Certified correlations of the spin-½ XYZ chain

Each site n ∈ ℤ has a spin Sₙ of length ½ (ħ = 1), and

H = Σₙ [−SˣₙSˣₙ₊₁ − 0.5 SʸₙSʸₙ₊₁ − 2 SᶻₙSᶻₙ₊₁].

Bound the mean of O = SᶻₙSᶻₙ₊₂, averaged over n, in every ground state, and then other correlations.

Bounds are rounded outwards (lower ones down, upper ones up). Widths come from the printed bounds.

The spectrum of O runs from −0.25 to 0.25. A matrix-product state of bond dimension χ = 16 has energy at most U = −0.50839 per site. A ground state of H is a trial state for H + tΣₙO, so if that operator's energy is at least L(t), then t⟨O⟩ ≥ L(t) − U.

For t = 0.5, that operator is the sum of the translates of

K = −0.5 Sˣ₁Sˣ₂ − 0.5 Sˣ₂Sˣ₃ − 0.25 Sʸ₁Sʸ₂ − 0.25 Sʸ₂Sʸ₃ − Sᶻ₁Sᶻ₂ − Sᶻ₂Sᶻ₃ + 0.5 Sᶻ₁Sᶻ₃.

The sectors of K begin at −0.411 for even parity under Π(−1)^(s − m) and −0.411 for odd. The lowest is a root of 256λ³ − 32λ² − 88λ − 13. So ⟨O⟩ ≥ (−0.411 + 0.50839)/0.5 ≥ 0.194.

Averaged over translations, any state's density matrix on S₁…S₇ has equal marginals on its first and last six spins. Minimizing the energy over all such matrices, at round values of t picked with hindsight from the optimization below, gives:

t | L(t) | ⟨O⟩
−0.5 | −0.6305 | ≤ 0.2443
−0.2 | −0.55701 | ≤ 0.2431
−0.1 | −0.53273 | ≤ 0.2434
0.05 | −0.49664 | ≥ 0.2350
0.1 | −0.48473 | ≥ 0.2366
0.2 | −0.46118 | ≥ 0.2360

With t optimized for each side, and shown rounded, the interval closes as follows. Each row rests on separate certificates, which are not printed. Widths are fractions of the operator's spectral range.

cluster | L(0) | best t (lower, upper) | ⟨O⟩ | width | time
S₁S₂S₃ | −0.5175 | 0.417, −2.3 | 0.196 to 0.249 | 11% | 0.03 s
S₁…S₄ | −0.5175 | 0.417, −2.3 | 0.196 to 0.249 | 11% | 0.03 s
S₁…S₅ | −0.5097 | 0.22, −0.46 | 0.228 to 0.246 | 3.6% | 0.04 s
S₁…S₆ | −0.5097 | 0.22, −0.46 | 0.228 to 0.246 | 3.6% | 0.08 s
S₁…S₇ | −0.50861 | 0.118, −0.16 | 0.2367 to 0.2431 | 1.3% | 0.8 s

Without any U, S₁…S₇ allows −0.25 to 0.25; with U = −0.49999 (χ = 1), 0.210 to 0.25.

The same method bounds other means. The last two columns, from the density matrix that gives L(0) and from the trial state, are uncertified.

operator | spectral range | proved on S₁…S₇ | width | at L(0) | trial state
SˣₙSˣₙ₊₁ | 0.5 | 0.030 to 0.043 | 2.6% | 0.036 | 0.034
SʸₙSʸₙ₊₁ | 0.5 | −0.040 to −0.028 | 2.4% | −0.034 | −0.033
SᶻₙSᶻₙ₊₁ | 0.5 | 0.2428 to 0.2464 | 0.72% | 0.2447 | 0.2451
SˣₙSˣₙ₊₂ | 0.5 | 0.0053 to 0.0149 | 1.9% | 0.0100 | 0.0090
SᶻₙSᶻₙ₊₂ | 0.5 | 0.2367 to 0.2431 | 1.3% | 0.2401 | 0.2408
SʸₙSʸₙ₊₂ | 0.5 | −0.0085 to −0.0006 | 1.6% | −0.0046 | −0.0042
SˣₙSˣₙ₊₃ | 0.5 | −0.0006 to 0.0091 | 1.9% | 0.0042 | 0.0027
SᶻₙSᶻₙ₊₃ | 0.5 | 0.2362 to 0.2429 | 1.3% | 0.2399 | 0.2406
SʸₙSʸₙ₊₃ | 0.5 | −0.0056 to 0.0020 | 1.5% | −0.0018 | −0.0008

These averages over n have consequences. The term −0.5 SʸₙSʸₙ₊₁ has a positive mean energy, at least 0.014. The signs of ⟨SˣₙSˣₙ₊₃⟩ and ⟨SʸₙSʸₙ₊₃⟩ stay open.